Delsarte–Yudin bounds for 90 axes on ℝP⁸ with the Yukawa repulsion exp(−3r)/r

N = 90 undirected axes in ℝ⁹ act as classical particles. Two at an angle θ have the distance r = sin θ. The energy E sums exp(−3r)/r over all 4005 pairs, and E₀ is its minimum.

Bounds are rounded outwards (lower ones down, upper ones up). Gaps come from the printed bounds.

Write exp(−3r)/r as f(t), with t = cos²θ. The zonal polynomials of ℝP⁸ are P₁ = (9t − 1)/8, P₂ = (143t² − 66t + 3)/80, P₃ = (221t³ − 195t² + 39t − 1)/64, P₄ = (969t⁴ − 1292t³ + 510t² − 60t + 1)/128, … By the addition theorem, each structure factor S_k = 1 + (1/45) Σ_pairs P_k(t) is a sum of squares. For h = Σ c_k P_k,
E = 4050 c₀ − 45 h(1) + Σ_pairs (f − h) + 45 Σ_(k≥1) c_k S_k,
so E₀ ≥ 4050 c₀ − 45 h(1) if h ≤ f and c₁, c₂, … ≥ 0.

Where should h touch f? The uniform moments are ⟨t^j⟩ = 1/9, 1/33, 5/429, … If S₁ to S_m vanished, a particle's 89 partners would have Σ t^j = 90⟨t^j⟩ − 1 = 9, 19/11, 7/143, … up to j = m. Rule m, the Gauss or Radau quadrature for these sums, puts w partners at each root t of a polynomial. As f's derivatives are nonnegative, its Hermite interpolant there is an h ≤ f. Each has c_k ≥ 0, and proves E₀ ≥ 45 Σ w f. The last column is the rule's own 1 + Σ w P_(m+1)(t), which no real configuration can make negative. All entries are calculated from the unrounded t and w.
m | polynomial | t (w) | f(t) | lower bound | S_(m+1)
1 | 89t − 9 | 0.101 (89) | 0.06136 | 245.75 | −1.5
2 | t(99t − 19) | 0 (42.11), 0.192 (46.89) | 0.04979, 0.07500 | 252.605 | 0.98
At m = 3, 143t² + 22t − 5 has a root outside (0, 1). Rule 2 has S₄ = 1.5, S₅ = 0.53, S₆ = 1.3, S₇ = 0.92, S₈ = 0.99, and nothing negative up to k = 14, so by duality those degrees add nothing.

For an explicit h of degree 2, round the nodes to 0, 0.2, 0.2 (doubled where h is tangent). Calculated unrounded and shown to 6 decimals, f's divided differences are
order 0: 0.049787, 0.076405, 0.076405
order 1: 0.133089, 0.175888
order 2: 0.213995
h = 0.049787 + 0.133089t + 0.213995t(t − 0.2)
= 0.049787 + 0.09029t + 0.213995t²
= 0.066304 + 0.16805 P₁ + 0.119718 P₂.
Here f − h = t(t − 0.2)² f⁽³⁾(ξ)/6 ≥ 0, h(1) = 0.354072 and E₀ ≥ 252.59.

The best of 689 numerical descents has, numerically, 90 inequivalent sites, with t from 0 to 0.319. Its verified energy gives 252.605 ≤ E₀ ≤ 253.103. Random positions average 274.52, so the correlation energy (the amount that the upper bound saves) is 21.42. Relative to the correlation energy, the gap is 34% at degree 1 and 2.3% at 2.

Of the remaining gap of 0.498, Σ (f − h) supplies 93.7% (all shares are uncertified, and from unrounded values). Here the trial's pairs are assigned to the relaxed optimum's nearest shell in t:
r | partners, relaxed | partners, trial | share of gap
0.899 | 46.9 | 40.73 | 50.8%
1.000 | 42.1 | 48.27 | 42.9%
The S_k supply 6.3%. Forbidding P_k at degree 2 adds the last column to the relative gap. A 0 means zero within the solvers' tolerance.
k | c_k | relaxed S_k | trial S_k | share of gap | loss
1 | 0.167 | 0 | 0.00013 | 0.2% | 248%
2 | 0.117 | 0 | 0.0057 | 6.1% | 32%

No slack term can exceed the gap, so a ground state has every r ≥ 0.39 (by interval bounds on the last f − h; the trial's least is 0.825) and S₁ ≤ 0.498/(45c₁) ≤ 0.067.